Raising a lower bound a few operators at a time: 8 electrons in 7 orbitals of molecular silicon dioxide

Molecular silicon dioxide (O₂Si, SMILES O=[Si]=O, with its heavy atoms numbered from the left). It lies along z. Bond lengths in Å: O1–Si, Si–O3 1.49. We keep 8 electrons in 7 localized RHF/cc-pVDZ orbitals, and freeze the other 22. Filled in the mean field: 1 = σ(O1–Si), 2 = πx(O1–Si), 3 = πy(O1–Si), 4 = πy(Si–O3). Empty: 5 = πx*(O1–Si–O3), 6 = πy*(O1–Si–O3), 7 = σ*(O1–Si).

Let a_p and b_p remove an up and a down electron from orbital p, and E_pq = a_p†a_q + b_p†b_q. Then H = Σ h_pq E_pq + ½ Σ (pq|rs) (E_pq E_rs − δ_qr E_ps) is defined by these rounded integrals, with h_pq = h_qp and (pq|rs) = (qp|rs) = (rs|pq). Any others are set to zero. That can drop small repulsion integrals, apart from their mean field, which we add to h. With that and the rounding, this H is only a model of the active space. Energies are in millihartree.
h11 = −4718, h22 = −3905, h33 = −3906, h44 = −2417, h55 = −2551, h66 = −2526, h77 = −3005, h17 = −627, h25 = −470, h34 = 31, h36 = −471, h46 = 64
(11|11) = 810, (11|22) = 631, (11|33) = 631, (11|44) = 226, (11|55) = 380, (11|66) = 380, (11|77) = 579, (22|22) = 653, (22|33) = 592, (22|44) = 196, (22|55) = 354, (22|66) = 335, (22|77) = 489, (33|33) = 653, (33|44) = 198, (33|55) = 335, (33|66) = 354, (33|77) = 489, (44|44) = 653, (44|55) = 335, (44|66) = 354, (44|77) = 243, (55|55) = 367, (55|66) = 335, (55|77) = 351, (66|66) = 367, (66|77) = 351, (77|77) = 468
(12|12) = 83, (13|13) = 83, (15|15) = 16, (16|16) = 16, (17|17) = 130, (23|23) = 30, (25|25) = 71, (26|26) = 7, (27|27) = 30, (34|34) = 2, (35|35) = 7, (36|36) = 71, (37|37) = 30, (45|45) = 7, (46|46) = 71, (47|47) = 3, (56|56) = 16, (57|57) = 35, (67|67) = 35
(11|17) = 158, (11|25) = 93, (11|34) = −7, (11|36) = 93, (11|46) = −38, (22|17) = 134, (22|25) = 131, (22|34) = −10, (22|36) = 114, (22|46) = −31, (33|17) = 134, (33|25) = 114, (33|34) = −11, (33|36) = 131, (33|46) = −34, (44|17) = −23, (44|25) = −31, (44|34) = −11, (44|36) = −34, (44|46) = 131, (55|17) = 4, (55|36) = 4, (55|46) = 4, (66|17) = 4, (66|25) = 4, (77|17) = 85, (77|25) = 52, (77|34) = −2, (77|36) = 52, (77|46) = −28
(12|15) = 6, (12|27) = 12, (12|57) = 38, (13|16) = 6, (13|37) = 12, (13|47) = −5, (13|67) = 38, (14|16) = −3, (14|37) = −3, (14|67) = 3, (15|27) = 20, (15|57) = −10, (16|37) = 20, (16|47) = 2, (16|67) = −10, (17|25) = 73, (17|34) = −9, (17|36) = 73, (23|26) = 8, (23|35) = 8, (23|45) = −2, (23|56) = 10, (25|34) = −6, (25|36) = 58, (25|46) = −4, (26|35) = 7, (26|56) = −3, (27|57) = −8, (34|36) = −8, (34|46) = −8, (35|56) = −3, (36|46) = −2, (37|47) = 2, (37|67) = −8, (45|56) = −3, (47|67) = −5

E₀ is the lowest energy of this finite-basis H for 8 electrons with total spin 0. ⟨H⟩ is linear in the moments γ_pq = ⟨E_pq⟩ and Γ(pq|rs) = ⟨E_pq E_rs⟩ − δ_qr γ_ps, the spin-free one- and two-electron reduced density matrices (RDMs). As H is real, we can take the state to be real, with γ_pq = γ_qp and Γ(pq|rs) = Γ(rs|pq) = Γ(qp|sr). Minimizing ⟨H⟩ over all values of the moments that meet a chosen set of necessary conditions is a semidefinite program, and gives a lower bound (the variational 2-RDM method, or bootstrap).

Our operators are the excitations E_pq, the triplet excitations M_pq = √6 b_p†a_q, the singlet pairs S_pq = b_q a_p + b_p a_q, the triplet pairs T_pq = √6 a_q a_p, the hole pairs S† and T†, and c_p = √2 a_p and c†. The square roots only clear fractions. Averaging a state over all directions of its spin leaves γ and Γ unchanged, so we always do so, for trial states too. Then γ and Γ determine the averages of our operators' products. Normal ordering gives
⟨E_pq†E_rs⟩ = δ_pr γ_qs + Γ(qp|rs)
⟨M_pq†M_rs⟩ = 3δ_pr γ_qs − Γ(qp|rs) − 2Γ(qs|rp)
⟨S_pq†S_rs⟩ = Γ(pr|qs) + Γ(ps|qr)
⟨T_pq†T_rs⟩ = Γ(pr|qs) − Γ(ps|qr)
For holes, add 2δ_pq w_rs + 2δ_rs w_pq − δ_ps w_rq − δ_rq w_ps to each Γ(pq|rs), where w = δ − γ.

The N-representability conditions that we impose are:
- Sum rules, two for the number of electrons and one for the total spin: Σ γ_pp = 8, Σ_r Γ(pq|rr) = 7γ_pq and Σ_r Γ(pr|rq) = −2γ_pq.
- Box bounds: 0 ≤ γ_pp ≤ 2, 0 ≤ Γ(pp|qq) ≤ 4, and any other γ is within ±1 and Γ within ±2.
- ⟨A†A⟩ ≥ 0 for each single operator A above.
- The square O†O has ⟨O†O⟩ ≥ 0 for every real combination O of the operators in a chosen basis, so that their moment matrix ⟨A†B⟩ is positive semidefinite. It has a block for each type of operator, and the constant 1 counts as type E. Complete blocks give the P (S, T), Q (S†, T†) and G (E, M) conditions.

This H is small enough to diagonalize, so we do that first. To make a trial state, we take the main kets of the exact lowest state, and optimize and round their amplitudes. This trial state, which we don't normalize, gives an upper bound. In its kets, pq creates the singlet pair a_p†b_q† + a_q†b_p†, and pp creates a_p†b_p†.
ψ = 200|11 22 33 44⟩ − 13|11 22 33 66⟩ − 13|11 22 44 66⟩ − 13|11 33 44 55⟩ − 10|22 33 44 77⟩ − 8|11 25 36 44⟩ − 7|11 22 36 44⟩ − 7|11 25 33 44⟩ − 5|11 22 44 77⟩ − 5|11 33 44 77⟩ − 5|17 22 36 44⟩ − 5|17 25 33 44⟩ − 3|11 22 33 46⟩ + 3|12 33 44 57⟩ + 3|13 22 44 67⟩ + 2|11 23 44 56⟩ + 2|11 25 33 46⟩ − 2|11 25 44 66⟩ − 2|11 36 44 55⟩ − |11 22 34 66⟩ + |11 25 33 66⟩ − |11 25 34 66⟩ + |11 33 46 55⟩ − |17 22 44 66⟩ − |17 25 36 44⟩ − |17 33 44 55⟩ − |22 33 44 55⟩ − |22 33 44 66⟩ + |25 36 44 77⟩
Its energy is U ≈ −17672.755, and its correlation energy, counted from its first ket, is 50. The orbitals hold 1.99, 1.97, 1.97, 1.99, 0.02, 0.03 and 0.02 electrons, each rounded separately. By the gap we mean U minus the lower bound, and by a gain or loss a rise or fall of the lower bound. We also solve with complete blocks beforehand, and use that bound and E₀ to judge our progress and decide when to stop.

We start with the operators that come nearest to annihilating ψ, those whose ⟨A†A⟩ in ψ is under 0.7 times its average over all states with this number and spin:
Block E: all but the constant, E11, E22, E33, E44, E51, E52, E53, E54, E61, E62, E63, E64, E71, E72, E73 and E74
Block M: all but M51, M52, M53, M54, M61, M62, M63, M64, M71, M72, M73 and M74
Block S: all but S11, S12, S13, S14, S22, S23, S24, S33, S34 and S44
Block S†: all but S55†, S56†, S57†, S66†, S67† and S77†
Block T: all but T12, T13, T14, T23, T24 and T34
Block T†: all but T56†, T57† and T67†
Block c: c5, c6, c7
Block c†: c1†, c2†, c3†, c4†
The bound is then −19593.

At each step we look for single operators or small groups that would rule out the current minimizer, and shortlist them, mainly by cheap estimates that use ψ. We try each candidate by solving again, and keep the one that raises the bound most per operator. Those that we show or work through are picked afterwards: the winner, and a sample that favours large gains and violations. Choices are made before rounding, and ties or very near ties are broken arbitrarily. Gains, losses and computed bounds follow from the rounded gaps, so a very small gain or loss shows as zero. Moments, matrix entries, weights and other diagnostics are each rounded from unrounded values, so they can disagree in the last digits, or show as zero when small. Numbers are computed in floating point unless they are called proved. Proved bounds are rounded outwards, and the windows between them come from the printed numbers, as do percentages. By the minimizer we mean the optimal moments, taken near their analytic centre if they aren't unique.

In tables, O combines the new operators, and perhaps some already in the basis, so that its square has a negative average at the minimizer.

Steps 1 to 7, showing only what we keep:
step | gap | add | O | ⟨O†O⟩ | in ψ | gain
1 | 1920 | E71 | E17 + E25 + E71 | −6.0 | 1.7 | 647
2 | 1273 | E52 | E52 + 0.8 E36 − 0.8 E46 | −3.8 | 1.7 | 389
3 | 884 | S66† | S66† + 0.8 S11† + 0.8 S44† | −11 | 3.5 | 308
4 | 576 | M73 | M47 − 0.7 M73 | −6.1 | 2.9 | 184
5 | 392 | M52 | M36 − M52 + 0.9 M17 | −12 | 5.7 | 118
6 | 273.8 | S77† | S22† + 0.7 S77† | −3.8 | 1.8 | 80.5
7 | 193.3 | S55† | S55† + 0.9 S11† + 0.9 S44† | −11 | 3.9 | 65.2

The dual solution is a certificate: it writes ⟨H⟩ as the bound plus nonnegative terms, such as weighted squares. A term's slack is its value in ψ, so the slacks add up to the gap and show where the bound, or ψ, falls short. In a tight certificate, an operator's square can therefore have a large weight only if the operator nearly annihilates ψ. A certificate's split into squares isn't unique, so squares that we quote in different places can come from different splits. If a square averages to −v at the minimizer, forcing it up to zero should raise the bound by about kv²/2, where k is its stiffness. A new operator often gains more than that, since it allows other squares too. One extra solve gives the stiffness of every square: 1/k = gᵀ(∇²Φ)⁻¹g, where g is the gradient of that average with respect to the independent moments, and Φ = −μ Σ log det is the interior-point solver's barrier, summed over the blocks and scalar inequalities, at the central path's point with μ = gap/200.

Step 8. The gap is 128.1. We try 24 candidates, and show 8.
Slack in each block or other part of the certificate, leaving out any that rounds to zero: box bounds 8, E 49, M 36, S 1, S† 24, T 1, T† 9.
Terms with most slack, taking at most one from each block: the square of E17 + E36 + 0.55 E52 + 0.36 E77 + … with weight 98 has 45; the square of M16 − 0.23 M73 − 0.18 M76 − 0.14 M67 + … with weight 86 has 18.
The off-diagonal moments that lower the minimizer's energy most, relative to ψ, are Γ(22|36) = −0.64 (−0.12 in ψ; coefficient 228 in ⟨H⟩, counting every term with this moment), Γ(11|36) = −0.57 (−0.11 in ψ; coefficient 186 in ⟨H⟩) and Γ(33|36) = −0.37 (−0.06 in ψ; coefficient 262 in ⟨H⟩).
add | lowest eigenvector of the enlarged matrix | eigenvalue −v | eigenvector's square in ψ | k | kv²/2 | gain
E22 | 0.6 E36 − 0.3 E66 + 0.3 E46 + 0.3 E22 + … | −0.22 | 0.35 | 190 | 4.6 | 5.9
E33 | 0.6 E36 + 0.3 E25 + 0.3 E17 + 0.3 E33 + … | −0.29 | 0.43 | 110 | 4.6 | 7.9
E63 | 0.6 E25 + 0.5 E17 + 0.4 E63 + 0.3 E36 + … | −0.30 | 0.22 | 240 | 11 | 20.1
M64 | 0.8 M17 − 0.5 M64 + 0.1 M46 − 0.1 M36 + … | −2.8 | 1.7 | 6.4 | 25 | 8.7
M71 | 0.8 M46 − 0.5 M71 + 0.2 M36 + 0.2 M25 + … | −2.3 | 1.5 | 7.2 | 19 | 12.0
S14 | 0.8 S67 + 0.6 S14 + 0.07 S16 + … | −1.7 | 0.70 | 15 | 22 | 7.4
S23 | 0.9 S56 + 0.4 S23 + 0.3 S26 + 0.2 S35 + … | −0.18 | 0.18 | 59 | 1.0 | 1.1
S67† | 0.8 S14† + 0.6 S67† + 0.2 S13† − 0.1 S47† + … | −1.8 | 0.67 | 16 | 26 | 14.6
We keep E63, which moves an electron from πy(O1–Si) to πy*(O1–Si–O3). The new certificate has E63 in the square of E25 + 0.9 E17 + 0.64 E36 + 0.44 E63 + …, with weight 48, and its cross terms with E63 supply 38 of the coefficient 146 of Γ(17|36) in ⟨H⟩.

Step 9. The gap is 108.0. We try 25 candidates, and show 11.
(a) The minimizer has Γ(16|47) = −2 (0.00 in ψ; coefficient 4 in ⟨H⟩). For A = S14† and B = S67†,
⟨A†A⟩ = 2 − γ11 − γ44 + Γ(11|44) + Γ(14|41) = 0.11
⟨A†B⟩ = Γ(16|47) + Γ(17|46) = −2.37, ⟨B†B⟩ = 2 − γ66 − γ77 + Γ(66|77) + Γ(67|76) = 1.68
So O = A + 0.7B has ⟨O†O⟩ = −2.4, against 1.0 in ψ.
Adding S67† would give the enlarged matrix the lowest eigenvalue −1.8, whose eigenvector's square has stiffness 14, which suggests a gain of 23. It gains 31.7.
(b) The minimizer has Γ(33|55) = 0.481 (0.04 in ψ), Γ(25|36) = −0.64 (−0.17 in ψ; coefficient 116 in ⟨H⟩), γ22 = 1.81, γ55 = 0.298, Γ(22|66) = 0.53, Γ(26|35) = 0.06, Γ(26|62) = −0.27 and Γ(35|53) = −0.26. For O = M35 − 0.3 M62,
⟨O†O⟩ = [3γ55 − 2Γ(33|55) − Γ(35|53)] + 0.09[3γ22 − 2Γ(22|66) − Γ(26|62)] + 0.6[2Γ(25|36) + Γ(26|35)] = 0.192 + 0.418 − 0.732 = −0.122, against 0.37 in ψ.
Adding M62 would give eigenvalue −0.20 and stiffness 45, so we expect 0.9. It gains 1.1.
Gains from other candidates: E33 → 6.3; E61 → 18.1; E73 → 16.9; M64 → 8.1; M71 → 27.0; S13 → 10.4; S14 → 6.9; T13 and T14 → 2.4; T56† → 2.4.
We keep S67†, which puts a singlet pair into πy*(O1–Si–O3) and σ*(O1–Si).

Step 10. The gap is 76.3. We try 29 candidates, and show 8.
Terms with most slack: the square of E17 + 0.52 E36 + 0.46 E25 + 0.31 E52 + … with weight 151 has 20; the square of M17 + 0.35 M36 − 0.34 M11 + 0.29 M22 + … with weight 38 has 12.
(a) The minimizer has Γ(22|66) = 0.51 (0.06 in ψ) and Γ(44|44) = 1.50 (1.99 in ψ). For A = E22, B = E44, C = E66 and D = E77,
⟨A†A⟩ = γ22 + Γ(22|22) = 3.44
⟨A†B⟩ = Γ(22|44) = 3.39, ⟨B†B⟩ = γ44 + Γ(44|44) = 3.23
⟨A†C⟩ = Γ(22|66) = 0.51, ⟨B†C⟩ = Γ(44|66) = 0.15, ⟨C†C⟩ = γ66 + Γ(66|66) = 0.47
⟨A†D⟩ = Γ(22|77) = 0.01, ⟨B†D⟩ = Γ(44|77) = 0.20, ⟨C†D⟩ = Γ(66|77) = 0.31, ⟨D†D⟩ = γ77 + Γ(77|77) = 0.30
So O = A − B − 0.8C + 0.7D has ⟨O†O⟩ = −0.85, against 0.068 in ψ.
Adding E22 and E44 would give eigenvalue −0.58 and stiffness 97, so we expect 16. They gain 44.6, and separately they gain 12.7 and 2.3.
(b) The minimizer has Γ(25|36) = −0.67 (−0.17 in ψ; coefficient 116 in ⟨H⟩), Γ(56|65) = −0.092 (0.00 in ψ; coefficient 16 in ⟨H⟩), Γ(22|33) = 3.23, Γ(23|32) = −1.61, Γ(26|35) = 0.10 and Γ(55|66) = 0.218. For O = S56 + 0.3 S23,
⟨O†O⟩ = [Γ(55|66) + Γ(56|65)] + 0.09[Γ(22|33) + Γ(23|32)] + 0.6[Γ(25|36) + Γ(26|35)] = 0.126 + 0.146 − 0.342 = −0.070, against 0.12 in ψ.
Adding S23 would give eigenvalue −0.11 and stiffness 58, so we expect 0.4. It gains 0.3.
Gains from other candidates: E11 → 10.5; E22 → 12.7; E33 → 12.3; E33 and E44 → 44.0; S33 and S34 → 0.3; S57† → 4.4.
We keep E22 and E44. To see why E22 and E44 go together, note that E22|11 22 33 44⟩ = E44|11 22 33 44⟩. So this ket of ψ is annihilated by E22 − E44. Its square averages to 0.052 in ψ, against 3.9 for E22 alone. The new certificate has E44 in the square of E17 + 0.77 E36 + 0.75 E25 + 0.57 E22 − 0.52 E44 − 0.25 E46 + …, with weight 129, and its cross terms with E44 supply 34 of the coefficient 128 of γ46 in ⟨H⟩.

Step 11. The gap is 31.7. We try 29 candidates, and show 8.
Slack by part: E 7.2, M 9.2, S 0.8, S† 10.2, T† 4.3.
Terms with most slack: the square of M17 + 0.41 M22 + 0.35 M36 + 0.17 M25 + … with weight 62 has 8; the square of S44† + 0.97 S11† + 0.6 S22† + 0.57 S33† + … with weight 48 has 4.1.
Off the diagonal, the energy is lowered most by Γ(44|46) = −0.10 (−0.03 in ψ; coefficient 262 in ⟨H⟩), γ17 = 0.024 (0.012 in ψ; coefficient −1254 in ⟨H⟩), Γ(25|36) = −0.28 (−0.17 in ψ; coefficient 116 in ⟨H⟩) and Γ(15|27) = −0.26 (0.02 in ψ; coefficient 40 in ⟨H⟩).
The minimizer has Γ(15|27) = −0.26 (0.02 in ψ; coefficient 40 in ⟨H⟩), Γ(27|27) = −0.17 (−0.05 in ψ; coefficient 30 in ⟨H⟩), γ22 = 1.95, γ55 = 0.068, γ77 = 0.03, Γ(15|51) = −0.054, Γ(15|72) = −0.008 and Γ(27|72) = −0.03. For O = E15 + 0.8 E27 + 0.2 E72,
⟨O†O⟩ = [γ55 + Γ(15|51)] + 0.64[γ77 + Γ(27|72)] + 0.04[γ22 + Γ(27|72)] + 1.6Γ(15|72) + 0.4Γ(15|27) + 0.32Γ(27|27) = 0.014 + 0.000 + 0.077 − 0.013 − 0.104 − 0.054 = −0.080, against 0.071 in ψ.
Adding E72 would give eigenvalue −0.047 and stiffness 1700, so we expect 1.9. It gains 3.4.
Other candidates:
add | eigenvector | −v | in ψ | k | kv²/2 | gain
1 | 0.5 E55 + 0.4 E44 + 0.3 E46 − 0.6 + … | −0.013 | 0.0093 | 12000 | 1.0 | 6.7
M51 | 0.9 M27 + 0.4 M57 + 0.2 M21 − 0.1 M51 + … | −0.037 | 0.025 | 460 | 0.3 | 0.6
M71 | 0.7 M25 + 0.6 M17 + 0.3 M36 − 0.2 M71 + … | −0.13 | 0.11 | 300 | 2.5 | 5.4
S12 | S57 + 0.2 S12 − 0.2 S27 + 0.04 S15 | −0.053 | 0.046 | 650 | 0.9 | 2.2
S22 | 0.7 S77 + 0.6 S55 + 0.3 S66 + 0.1 S22 + … | −0.037 | 0.022 | 300 | 0.2 | 0.6
S22, S33, S44 | 0.8 S66 + 0.5 S77 + 0.4 S55 + 0.1 S46 + … | −0.081 | 0.029 | 170 | 0.6 | 1.5
S57† | S12† + 0.2 S57† − 0.07 S27† + 0.06 S15† | −0.085 | 0.045 | 1500 | 5.4 | 8.2
We keep S57†, which puts a singlet pair into πx*(O1–Si–O3) and σ*(O1–Si). Note that S12†|12 33 44 57⟩ = −2 S57†|11 22 33 44⟩ and S12†|17 25 33 44⟩ = S57†|11 22 33 44⟩. In ψ, |12 33 44 57⟩, |17 25 33 44⟩ and |11 22 33 44⟩ have amplitudes 3, −5 and 200, so they cancel in S12† + 0.055 S57†. Its square averages to 0.00041 in ψ, against 0.0060 for S12† alone. The new certificate has S57† in the square of S12† + 0.17 S15† + 0.08 S57† + 0.03 S27†, with weight 219, and its cross terms with S57† supply 36 of the coefficient 40 of Γ(15|27) in ⟨H⟩.

Step 12. The gap is 23.50. We try 28 candidates, and show 8.
Terms with most slack: the square of S44† + 0.94 S11† + 0.61 S22† + 0.6 S33† + … with weight 53 has 3.8; the square of E17 + E25 + 0.8 E36 + 0.62 E22 + … with weight 104 has 3.1.
(a) The minimizer has Γ(26|35) = −0.16 (0.06 in ψ; coefficient 14 in ⟨H⟩) and Γ(22|33) = 3.82 (3.91 in ψ). For A = S23† and B = S56†,
⟨A†A⟩ = 2 − γ22 − γ33 + Γ(22|33) + Γ(23|32) = 0.01
⟨A†B⟩ = Γ(25|36) + Γ(26|35) = −0.44, ⟨B†B⟩ = 2 − γ55 − γ66 + Γ(55|66) + Γ(56|65) = 1.92
So O = A + 0.2B has ⟨O†O⟩ = −0.089, against 0.040 in ψ.
Adding S56† would give eigenvalue −0.092 and stiffness 440, so we expect 1.9. It gains 3.83.
(b) The minimizer has γ55 = 0.07 (0.02 in ψ) and Γ(44|46) = −0.09 (−0.03 in ψ; coefficient 262 in ⟨H⟩). For A = E55, B = E46, C = E44 and D = 1,
⟨A†A⟩ = γ55 + Γ(55|55) = 0.089
⟨A†B⟩ = Γ(46|55) = −0.034, ⟨B†B⟩ = γ66 + Γ(46|64) = 0.048
⟨A†C⟩ = Γ(44|55) = 0.047, ⟨B†C⟩ = γ46 + Γ(44|46) = −0.169, ⟨C†C⟩ = γ44 + Γ(44|44) = 3.907
⟨A†D⟩ = γ55 = 0.0660, ⟨B†D⟩ = γ46 = −0.0783, ⟨C†D⟩ = γ44 = 1.957, ⟨D†D⟩ = 1
So O = A + 0.9B + 0.8C − 1.6D has ⟨O†O⟩ = −0.037, against 0.043 in ψ.
Adding the constant would give eigenvalue −0.012 and stiffness 19000, so we expect 1.4. It gains 5.55.
(c) The minimizer has Γ(26|35) = −0.16 (0.06 in ψ; coefficient 14 in ⟨H⟩), Γ(25|36) = −0.27 (−0.17 in ψ; coefficient 116 in ⟨H⟩), Γ(22|33) = 3.82, Γ(23|32) = −1.91, Γ(55|66) = 0.061 and Γ(56|65) = −0.005. For O = S56 + 0.2 S23,
⟨O†O⟩ = [Γ(55|66) + Γ(56|65)] + 0.04[Γ(22|33) + Γ(23|32)] + 0.4[Γ(25|36) + Γ(26|35)] = 0.056 + 0.076 − 0.172 = −0.040, against 0.040 in ψ.
Adding S23 would give eigenvalue −0.052 and stiffness 220, so we expect 0.30. It gains 0.36.
Gains from other candidates: E33 → 4.14; M53 → 0.40; M62 → 1.66; M63 → 1.67; S44 → 0.23.
We keep the constant.

Step 13. The gap is 17.95. We try 29 candidates, and show 12.
(a) The minimizer has Γ(15|51) = −0.050 (−0.024 in ψ; coefficient 16 in ⟨H⟩) and Γ(15|27) = −0.06 (0.02 in ψ; coefficient 40 in ⟨H⟩). For A = E27, B = E15 and C = E51,
⟨A†A⟩ = γ77 + Γ(27|72) = 0.0016
⟨A†B⟩ = Γ(15|72) = −0.0006, ⟨B†B⟩ = γ55 + Γ(15|51) = 0.0010
⟨A†C⟩ = Γ(15|27) = −0.058, ⟨B†C⟩ = Γ(15|15) = −0.024, ⟨C†C⟩ = γ11 + Γ(15|51) = 1.93
So O = A + 0.7B + 0.04C has ⟨O†O⟩ = −0.0016, against 0.0052 in ψ.
Adding E51 would give eigenvalue −0.0028 and stiffness 12000, so we expect 0.05. It gains 0.17.
(b) The minimizer has Γ(26|35) = −0.13 (0.06 in ψ; coefficient 14 in ⟨H⟩) and Γ(22|55) = 0.047 (0.016 in ψ). For A = M25, B = M63 and C = M52,
⟨A†A⟩ = 3γ55 − 2Γ(22|55) − Γ(25|52) = 0.051
⟨A†B⟩ = −Γ(25|36) − 2Γ(26|35) = 0.52, ⟨B†B⟩ = 3γ33 − 2Γ(33|66) − Γ(36|63) = 5.80
⟨A†C⟩ = −3Γ(25|25) = 0.41, ⟨B†C⟩ = −2Γ(23|65) − Γ(25|63) = 0.03, ⟨C†C⟩ = 3γ22 − 2Γ(22|55) − Γ(25|52) = 5.78
So O = A − 0.1B − 0.07C has ⟨O†O⟩ = −0.024, against 0.052 in ψ.
Adding M63 would give eigenvalue −0.077 and stiffness 460, so we expect 1.4. It gains 1.56.
(c) The minimizer has Γ(26|35) = −0.13 (0.06 in ψ; coefficient 14 in ⟨H⟩) and Γ(22|33) = 3.85 (3.91 in ψ). For A = S23† and B = S56†,
⟨A†A⟩ = 2 − γ22 − γ33 + Γ(22|33) + Γ(23|32) = 0.00
⟨A†B⟩ = Γ(25|36) + Γ(26|35) = −0.39, ⟨B†B⟩ = 2 − γ55 − γ66 + Γ(55|66) + Γ(56|65) = 1.95
So O = A + 0.2B has ⟨O†O⟩ = −0.078, against 0.040 in ψ.
Adding S56† would give eigenvalue −0.074 and stiffness 750, so we expect 2.1. It gains 3.61.
Gains from other candidates: E53 → 0.24; E73 → 0.70; S11, S22 and S33 → 1.54; S22 and S33 → 0.90; S22, S33 and S44 → 1.40; S23 → 0.51; S33 and S44 → 0.94; S44 → 0.29; T67† → 0.07.
We keep S56†, which puts a singlet pair into πx*(O1–Si–O3) and πy*(O1–Si–O3). Note that S23†|11 25 36 44⟩ = S56†|11 22 33 44⟩ and S23†|11 23 44 56⟩ = −2 S56†|11 22 33 44⟩. In ψ, |11 25 36 44⟩, |11 23 44 56⟩ and |11 22 33 44⟩ have amplitudes −8, 2 and 200, so they cancel in S23† + 0.06 S56†. Its square averages to 0.00077 in ψ, against 0.0075 for S23† alone. The new certificate has S56† in the square of S23† + 0.18 S35† + 0.06 S56† + …, with weight 142, and its cross terms with S56† supply 2.9 of the coefficient 8 of Γ(36|55) in ⟨H⟩.

Step 14. The gap is 14.34. We try 31 candidates, and show 9.
Slack by part: E 5.1, M 2.6, S 0.3, S† 4.9, T† 1.4.
Terms with most slack: the square of E44 + 0.61 E55 − 0.54 E36 − 2.11 + … with weight 186 has 2.6; the square of S44† + 0.98 S11† + 0.7 S22† + 0.62 S33† + … with weight 58 has 2.1; the square of M11 + 0.76 M22 + 0.65 M33 + 0.35 M55 + … with weight 57 has 1.2.
add | eigenvector | −v | in ψ | k | kv²/2 | gain
E11 | 0.5 E77 − 0.5 E44 + 0.4 E11 − 0.3 E66 + … | −0.0031 | 0.010 | 9400 | 0.05 | 0.17
E61 | 0.6 E67 − 0.6 E37 + 0.4 E31 − 0.05 E61 + … | −0.0033 | 0.0044 | 7600 | 0.04 | 0.18
E64 | 0.7 E46 − 0.4 E25 + 0.3 E17 + 0.1 E64 + … | −0.0091 | 0.0067 | 1400 | 0.06 | 0.46
E72 | 0.8 E27 + 0.6 E15 + 0.2 E75 + 0.07 E72 + … | −0.0081 | 0.0061 | 5200 | 0.17 | 0.47
M71 | 0.7 M17 + 0.4 M77 + 0.4 M25 − 0.07 M71 + … | −0.016 | 0.016 | 1300 | 0.17 | 0.36
S11, S22, S33 | 0.8 S77 + 0.5 S55 + 0.4 S66 − 0.1 S17 + … | −0.053 | 0.012 | 480 | 0.67 | 1.27
S22 | 0.7 S77 + 0.6 S55 + 0.3 S66 + 0.09 S22 + … | −0.024 | 0.017 | 540 | 0.16 | 0.39
S44 | 0.8 S66 + 0.3 S55 + 0.3 S77 + 0.1 S44 + … | −0.021 | 0.024 | 480 | 0.11 | 0.25
T56† | 0.9 T23† + 0.4 T45† − 0.1 T35† + 0.06 T56† + … | −0.022 | 0.0067 | 1800 | 0.44 | 0.55
We keep T56†, which puts a triplet pair into πx*(O1–Si–O3) and πy*(O1–Si–O3). Note that T23†|11 25 36 44⟩ = T56†|11 22 33 44⟩. These kets have amplitudes −8 and 200 in ψ, so they cancel in T23† + 0.04 T56†. Its square averages to 0.0020 in ψ, against 0.011 for T23† alone. The new certificate has T56† in the square of T23† + 0.2 T45† − 0.16 T35† + 0.05 T56† + …, with weight 45.

Step 15. The gap is 13.79. We try 30 candidates, and show 14.
(a) The minimizer has Γ(16|37) = −0.04 (0.02 in ψ; coefficient 40 in ⟨H⟩) and Γ(17|17) = −0.14 (−0.10 in ψ; coefficient 130 in ⟨H⟩). For A = M17, B = M36, C = M63 and D = M71,
⟨A†A⟩ = 3γ77 − 2Γ(11|77) − Γ(17|71) = 0.036
⟨A†B⟩ = −2Γ(13|67) − Γ(17|63) = 0.0186, ⟨B†B⟩ = 3γ66 − 2Γ(33|66) − Γ(36|63) = 0.041
⟨A†C⟩ = −2Γ(16|37) − Γ(17|36) = 0.206, ⟨B†C⟩ = −3Γ(36|36) = 0.434, ⟨C†C⟩ = 3γ33 − 2Γ(33|66) − Γ(36|63) = 5.81
⟨A†D⟩ = −3Γ(17|17) = 0.408, ⟨B†D⟩ = −2Γ(16|37) − Γ(17|36) = 0.206, ⟨C†D⟩ = −2Γ(13|67) − Γ(17|63) = 0.02, ⟨D†D⟩ = 3γ11 − 2Γ(11|77) − Γ(17|71) = 5.91
So O = A + 0.9B − 0.1C − 0.1D has ⟨O†O⟩ = −0.018, against 0.020 in ψ.
Adding M63 and M71 would give eigenvalue −0.027 and stiffness 1100, so we expect 0.40. They gain 0.99, and separately they gain 0.11 and 0.47.
(b) The minimizer has Γ(46|46) = −0.21 (−0.13 in ψ; coefficient 71 in ⟨H⟩). For A = M46, B = M17 and C = M64,
⟨A†A⟩ = 3γ66 − 2Γ(44|66) − Γ(46|64) = 0.0663
⟨A†B⟩ = −2Γ(14|67) − Γ(17|64) = 0.001, ⟨B†B⟩ = 3γ77 − 2Γ(11|77) − Γ(17|71) = 0.036
⟨A†C⟩ = −3Γ(46|46) = 0.618, ⟨B†C⟩ = −2Γ(16|47) − Γ(17|46) = 0.164, ⟨C†C⟩ = 3γ44 − 2Γ(44|66) − Γ(46|64) = 5.86
So O = A + 0.4B − 0.12C has ⟨O†O⟩ = −0.0068, against 0.022 in ψ.
Adding M64 would give eigenvalue −0.022 and stiffness 280, so we expect 0.07. It gains 0.13.
Gains from other candidates: E11 → 0.32; E51 → 0.18; E73 → 0.24; M63 → 0.11; M63, M64 and M71 → 1.27; M71 → 0.47; M74 → 0.07; S11 → 0.19; S11, S22 and S33 → 1.11; S22 → 0.30; S22, S33 and S44 → 1.09; T57† → 0.34.
We keep M63 and M71. Note that M17|22 33 44 77⟩ = −M71|11 22 33 44⟩. These kets have amplitudes −10 and 200 in ψ, so they cancel in M17 − 0.05 M71. Its square averages to 0.0031 in ψ, against 0.018 for M17 alone. The new certificate has M71 in the square of M17 + 0.45 M77 + 0.42 M36 − 0.09 M71 + …, with weight 40, and its cross terms with M71 supply 22 of the coefficient 130 of Γ(17|17) in ⟨H⟩.

Step 16. The gap is 12.80. We try 29 candidates, and show 12.
(a) The minimizer has Γ(66|77) = 0.024 (0.005 in ψ) and Γ(44|66) = 0.037 (0.050 in ψ). For A = E11, B = E44, C = E77 and D = E66,
⟨A†A⟩ = γ11 + Γ(11|11) = 3.9546
⟨A†B⟩ = Γ(11|44) = 3.9321, ⟨B†B⟩ = γ44 + Γ(44|44) = 3.9479
⟨A†C⟩ = Γ(11|77) = 0.0162, ⟨B†C⟩ = Γ(44|77) = 0.0319, ⟨C†C⟩ = γ77 + Γ(77|77) = 0.0359
⟨A†D⟩ = Γ(11|66) = 0.0690, ⟨B†D⟩ = Γ(44|66) = 0.0371, ⟨C†D⟩ = Γ(66|77) = 0.0245, ⟨D†D⟩ = γ66 + Γ(66|66) = 0.0613
So O = A − B + C − 0.9D has ⟨O†O⟩ = −0.0091, against 0.032 in ψ.
Adding E11 would give eigenvalue −0.0068 and stiffness 9500, so we expect 0.22. It gains 0.53.
(b) The minimizer has γ66 = 0.041 (0.034 in ψ) and γ77 = 0.023 (0.017 in ψ). For A = T16†, B = T37† and C = T67†,
⟨A†A⟩ = 6 − 3γ11 − 3γ66 + Γ(11|66) − Γ(16|61) = 0.0393
⟨A†B⟩ = Γ(13|67) − Γ(17|63) = −0.0527, ⟨B†B⟩ = 6 − 3γ33 − 3γ77 + Γ(33|77) − Γ(37|73) = 0.0741
⟨A†C⟩ = 3γ17 + Γ(16|67) − Γ(17|66) = 0.08, ⟨B†C⟩ = −3γ36 + Γ(36|77) − Γ(37|76) = 0.16, ⟨C†C⟩ = 6 − 3γ66 − 3γ77 + Γ(66|77) − Γ(67|76) = 5.84
So O = A + 0.8B − 0.03C has ⟨O†O⟩ = −0.0048, against 0.0064 in ψ.
Adding T67† would give eigenvalue −0.0052 and stiffness 4200, so we expect 0.06. It gains 0.12.
Gains from other candidates: E51 → 0.20; E64 → 0.52; E74 → 0.10; M51 → 0.05; M61 → 0.40; M64 → 0.28; S11, S22 and S33 → 1.33; S22 → 0.38; S22, S33 and S44 → 1.39; T57† → 0.36.
We keep E11, which counts the electrons in σ(O1–Si). The sum E11 + E77 counts the electrons in σ(O1–Si) and σ*(O1–Si) together, and that number fluctuates much less than its parts: its variance is 0.0050 in ψ, against 0.020 for E11 alone. The new certificate has E11 in the square of E44 − 0.71 E11 − 0.62 E77 + 0.4 E46 + …, with weight 58, and its cross terms with E11 supply −33 of the coefficient −76 of Γ(11|46) in ⟨H⟩.

Step 17. The gap is 12.27. We try 30 candidates, and show 8.
(a) The minimizer has Γ(46|46) = −0.20 (−0.13 in ψ; coefficient 71 in ⟨H⟩) and Γ(17|46) = −0.05 (0.00 in ψ; coefficient 0 in ⟨H⟩). For A = E46, B = E17, C = E25 and D = E64,
⟨A†A⟩ = γ66 + Γ(46|64) = 0.023
⟨A†B⟩ = Γ(17|64) = −0.0042, ⟨B†B⟩ = γ77 + Γ(17|71) = 0.024
⟨A†C⟩ = Γ(25|64) = −0.005, ⟨B†C⟩ = Γ(17|52) = 0.028, ⟨C†C⟩ = γ55 + Γ(25|52) = 0.055
⟨A†D⟩ = Γ(46|46) = −0.203, ⟨B†D⟩ = Γ(17|46) = −0.052, ⟨C†D⟩ = Γ(25|46) = 0.086, ⟨D†D⟩ = γ44 + Γ(46|64) = 1.96
So O = A + 0.8B − 0.5C + 0.15D has ⟨O†O⟩ = −0.014, against 0.012 in ψ.
Adding E64 would give eigenvalue −0.015 and stiffness 1100, so we expect 0.12. It gains 0.52.
(b) The minimizer has Γ(46|46) = −0.20 (−0.13 in ψ; coefficient 71 in ⟨H⟩). For A = M46, B = M17 and C = M64,
⟨A†A⟩ = 3γ66 − 2Γ(44|66) − Γ(46|64) = 0.0624
⟨A†B⟩ = −2Γ(14|67) − Γ(17|64) = 0.0010, ⟨B†B⟩ = 3γ77 − 2Γ(11|77) − Γ(17|71) = 0.032
⟨A†C⟩ = −3Γ(46|46) = 0.608, ⟨B†C⟩ = −2Γ(16|47) − Γ(17|46) = 0.125, ⟨C†C⟩ = 3γ44 − 2Γ(44|66) − Γ(46|64) = 5.87
So O = A + 0.4B − 0.1C has ⟨O†O⟩ = −0.0046, against 0.011 in ψ.
Adding M64 would give eigenvalue −0.024 and stiffness 390, so we expect 0.11. It gains 0.22.
Gains from other candidates: E74 → 0.05; M51 and M72 → 0.51; S11 → 0.14; S11, S22 and S33 → 1.27; S22 → 0.36; T67† → 0.10.
We keep E64, which moves an electron from πy(Si–O3) to πy*(O1–Si–O3). The new certificate has E64 in the square of E46 + 0.61 E44 + 0.1 E64 − 1.2 + …, with weight 96, and its cross terms with E64 supply 18 of the coefficient 71 of Γ(46|46) in ⟨H⟩.

Step 18. The gap is 11.75. We try 30 candidates, and show 10.
(a) The minimizer has Γ(27|27) = −0.133 (−0.05 in ψ; coefficient 30 in ⟨H⟩), Γ(37|37) = −0.109 (−0.05 in ψ; coefficient 30 in ⟨H⟩), Γ(11|11) = 1.98, Γ(12|12) = 0.01, Γ(13|13) = 0.01, Γ(17|17) = −0.114, Γ(22|22) = 1.95, Γ(23|23) = 0.01, Γ(33|33) = 1.95 and Γ(77|77) = 0.0157. For O = S77 + 0.07 S22 + 0.06 S11 + 0.06 S33,
⟨O†O⟩ = 2Γ(77|77) + 0.0098Γ(22|22) + 0.0072Γ(11|11) + 0.0072Γ(33|33) + 0.28Γ(27|27) + 0.24Γ(17|17) + 0.24Γ(37|37) + 0.0168Γ(12|12) + 0.0168Γ(23|23) + 0.0144Γ(13|13) = 0.0788 (diagonal) − 0.0903 (cross terms) = −0.0115, against 0.014 in ψ.
Adding S11, S22 and S33 would give eigenvalue −0.058 and stiffness 520, so we expect 0.87. They gain 1.37, and separately they gain 0.14, 0.40 and 0.17.
(b) The minimizer has γ55 = 0.044 (0.025 in ψ). For A = T15†, B = T27† and C = T57†,
⟨A†A⟩ = 6 − 3γ11 − 3γ55 + Γ(11|55) − Γ(15|51) = 0.036
⟨A†B⟩ = Γ(12|57) − Γ(17|52) = −0.0541, ⟨B†B⟩ = 6 − 3γ22 − 3γ77 + Γ(22|77) − Γ(27|72) = 0.083
⟨A†C⟩ = 3γ17 + Γ(15|57) − Γ(17|55) = 0.07, ⟨B†C⟩ = −3γ25 + Γ(25|77) − Γ(27|75) = 0.23, ⟨C†C⟩ = 6 − 3γ55 − 3γ77 + Γ(55|77) − Γ(57|75) = 5.83
So O = A + 0.7B − 0.04C has ⟨O†O⟩ = −0.0082, against 0.0082 in ψ.
Adding T57† would give eigenvalue −0.0060 and stiffness 6600, so we expect 0.12. It gains 0.21.
Gains from other candidates: M53 → 0.00; M64 → 0.25; M74 → 0.10; S22 → 0.40; S22 and S33 → 0.82; S22, S33 and S44 → 1.21; S33 → 0.17; T67† → 0.20.
We keep S11, S22 and S33. The new certificate has S11 in the square of S77 + 0.48 S55 + 0.39 S66 + 0.07 S11 + …, with weight 30, and its cross terms with S11 supply 3.9 of the coefficient 16 of Γ(15|15) in ⟨H⟩.

Step 19. The gap is 10.38. We try 21 candidates, and show 9.
add | eigenvector | −v | in ψ | k | kv²/2 | gain
E51 | 0.6 E57 − 0.6 E15 + 0.4 E21 − 0.04 E51 + … | −0.0026 | 0.0029 | 25000 | 0.08 | 0.19
E53 | 0.9 E26 + 0.4 E35 − 0.2 E32 − 0.03 E53 + … | −0.0012 | 0.00083 | 6800 | <0.01 | 0.04
E72 | 0.6 E27 + 0.6 E15 + 0.3 E75 + 0.06 E72 + … | −0.0051 | 0.0037 | 8800 | 0.11 | 0.21
E73 | 0.6 E37 + 0.5 E16 + 0.3 E47 + 0.06 E73 + … | −0.0049 | 0.0052 | 6700 | 0.08 | 0.19
E74 | 0.9 E16 + 0.5 E37 + 0.1 E76 + 0.05 E74 + … | −0.0041 | 0.0051 | 7600 | 0.06 | 0.19
M61 | 0.6 M37 + 0.5 M16 + 0.5 M67 − 0.05 M61 + … | −0.0062 | 0.013 | 1400 | 0.03 | 0.04
M64 | 0.7 M46 + 0.6 M17 − 0.2 M25 − 0.1 M64 + … | −0.024 | 0.019 | 480 | 0.14 | 0.17
S44 | 0.8 S66 + 0.4 S77 + 0.3 S55 + 0.09 S44 + … | −0.019 | 0.010 | 1200 | 0.22 | 0.40
T57† | 0.8 T15† + 0.6 T27† + 0.2 T12† − 0.04 T57† | −0.0073 | 0.0052 | 8100 | 0.22 | 0.30
We keep S44, which takes a singlet pair from πy(Si–O3). The new certificate has S44 in the square of S66 + 0.57 S77 + 0.23 S55 + 0.11 S44 + …, with weight 26, and its cross terms with S44 supply 11 of the coefficient 71 of Γ(46|46) in ⟨H⟩.

Step 20. The gap is 9.98. We try 19 candidates, and show 6.
add | eigenvector | −v | in ψ | k | kv²/2 | gain
E51 | 0.7 E57 − 0.6 E15 + 0.5 E21 − 0.04 E51 + … | −0.0025 | 0.0029 | 26000 | 0.08 | 0.19
E54 | 0.6 E26 + 0.6 E35 − 0.3 E23 − 0.04 E54 + … | −0.0031 | 0.0053 | 3100 | 0.01 | 0.04
E73, E74 | 0.7 E16 + 0.6 E37 + 0.3 E76 + 0.2 E13 + … | −0.010 | 0.0090 | 5200 | 0.26 | 0.56
E74 | 0.8 E16 + 0.5 E37 + 0.1 E76 + 0.05 E74 + … | −0.0047 | 0.0055 | 7300 | 0.08 | 0.23
M64 | 0.7 M46 + 0.6 M17 − 0.3 M25 − 0.1 M64 + … | −0.028 | 0.021 | 320 | 0.13 | 0.18
T57† | 0.8 T15† + 0.6 T27† + 0.3 T12† − 0.04 T57† | −0.0080 | 0.0048 | 7400 | 0.24 | 0.33
We keep T57†, which puts a triplet pair into πx*(O1–Si–O3) and σ*(O1–Si). The new certificate has T57† in the square of T15† + 0.77 T27† − 0.06 T12† − 0.03 T57†, with weight 50, and its cross terms with T57† supply 3.3 of the coefficient 8 of Γ(17|55) in ⟨H⟩.

Steps 21 and 22, showing only what we keep:
step | gap | add | O | ⟨O†O⟩ | in ψ | gain
21 | 9.65 | E73 | E16 + E37 + 0.07 E73 | −0.0066 | 0.0065 | 0.33
22 | 9.32 | E72 | E15 + E27 + 0.1 E72 | −0.0067 | 0.015 | 0.31

With 26 operators added, the bound is −17681.77 and the gap is 9.01. We stop here, because little is left to gain in this way.

To judge what completing one block would gain, we can add up kv²/2 over the negative eigenvectors that it would have at the last minimizer:
block | lowest eigenvalue | Σ kv²/2 | gain
E | −0.0064 | 0.29 | 0.62
M | −0.026 | 0.22 | 0.33
S | −0.0043 | 0.02 | 0.04
T | 0.0094 | 0 | 0.00
T† | −0.0092 | 0.29 | 0.35
Completing every block, which gives all of P, Q and G, would leave a gap of 8.04. Adding the T1 and T2 conditions as well, ⟨O†O + OO†⟩ ≥ 0 for every cubic O, would leave 1.283.

To see which of the first 18 choices still matter, we take each out of the final basis in turn:
operators | gain when added | loss if removed now
E71 | 647 | 15.53
E52 | 389 | 26.0
S66† | 308 | 4.61
M73 | 184 | 0.00
M52 | 118 | 0.62
S77† | 80.5 | 3.88
S55† | 65.2 | 2.60
E63 | 20.1 | 24.5
S67† | 31.7 | 1.30
E22, E44 | 44.6 | 27.8
S57† | 8.2 | 1.27
1 | 5.55 | 1.37
S56† | 3.61 | 0.98
T56† | 0.55 | 0.61
M63, M71 | 0.99 | 1.39
E11 | 0.53 | 0.23
E64 | 0.52 | 0.61
S11, S22, S33 | 1.37 | 1.56

The sum-of-squares certificate for the conditions that we chose, rounded to rational numbers and verified in exact arithmetic, proves E₀ ≥ −17681.77. These are some of its main squares:
weight | operator | slack
390 | E17 + 0.32 E25 − 0.31 E44 + 0.44 + … | 0.8
146 | E44 + 0.63 E55 − 0.6 E36 − 2.23 + … | 2.0
111 | S44† + 0.34 S46† + 0.1 S66† − 0.07 S34† + … | 0.6
67 | E36 + 0.5 E46 − 0.29 E77 + 0.28 + … | 0.3
61 | E25 − 0.35 E77 + 0.33 E46 + 0.78 + … | 0.4
39 | M77 + 0.73 M11 + 0.54 M17 + 0.48 M66 + … | 0.3
Since E17 puts an electron into the nearly full σ(O1–Si), it nearly annihilates ψ, and its square averages to only 0.022 there.

With the trial state, we have proved −17681.77 ≤ E₀ ≤ −17672.75, a window of 9.02, or 18% of ψ's correlation energy. Our earlier diagonalization gave E₀ ≈ −17673.88, so the lower bound is off by 7.89 and the upper by 1.13.